20 spin-polarized electrons in a three-dimensional parabolic dot

N = 20 spin-polarized electrons have H = Σ½(pᵢ² + rᵢ²) + ΣV(rᵢⱼ) on ℝ³, in oscillator units, with V = 0.25/r for each of 190 pair distances r. This is Hooke's atom with ω = 16 in atomic units. E is the ground-state energy.

Bounds are rounded outwards (lower ones down, upper ones up), and the constants in the tangent and Onsager bounds in the safe direction. Gaps come from the printed numbers.

Filling shells gives 1 × 1.5 + 3 × 2.5 + 6 × 3.5 + 10 × 4.5 = 75 for V = 0, of which 73.5 is internal. Keeping fractions x of the internal kinetic energy and y of the trap leaves 73.5√(xy).

Tangent: convexity in r² gives 1/r ≥ 3/(2 × 2.95) − r²/(2 × 2.95³). Over 190 pairs that uses 20 × 0.25/2.95³ ≤ 0.19477 of the trap, so E ≥ 1.5 + 73.5√0.80523 + 71.25/2.95, at least 91.60.

Pairs: give them 0.02 of the kinetic energy and 0.21 of the trap, as 0.04p²/20 + 0.21r²/40 + 0.25/r each. Its levels are certified to be at least 0.1365 in odd states. So E ≥ 1.5 + 73.5√(0.98 × 0.79) + 190 × 0.1365 ≥ 92.10. Giving them everything, as Hall and Post do, yields 72.40.

Onsager: centre a countercharge 20 on the centre of mass, ρ = 0, filling a ball of radius 2.85. Its potential is at least 30(1 − ρ²/24.3675)/2.85, and its self-energy is 240/2.85. Spreading each electron in a ball of radius 2.85/∛20 costs at most 0.9∛20/2.85. As field energy is positive, ΣV + 0.21600 × ½Σρᵢ² ≥ 0.25 × (126.315 − 17.144) up to rounding, so E ≥ 1.5 + 73.5√0.78400 + 27.292, at least 93.87.

From above, take the closed-shell determinant at internal frequency Ω. By relative quanta q, with 1/r in units of √(Ω/2π):
q | pairs | ⟨1/r⟩ | product
1 | 345/4 | 4/3 | 115.000
3 | 155/2 | 1 | 77.500
5 | 105/4 | 5/6 | 21.875
The sum is 214.375, so the energy is 1.5 + 36.75(Ω + 1/Ω) + 21.381√Ω, and Ω = 0.87 gives E ≤ 95.66.

Relative to the shift 95.66 − 75, the gaps are 20% for the tangent, 17% for pairs and 8.7% for Onsager, so 93.87 ≤ E ≤ 95.66.

For other N:
N | free | tangent point | tangent bound | radius | Onsager | Ω | upper
10 | 30 | 2.6 | 34.38 | 2.55 | 34.68 | 0.91 | 35.36
19 | 70.5 | 2.9 | 85.52 | 2.8 | 87.51 | 0.88 | 89.19
21 | 80.5 | 2.95 | 98.65 | 2.85 | 101.20 | 0.87 | 103.14
40 | 190 | 3.35 | 250.30 | 3.2 | 261.50 | 0.83 | 266.11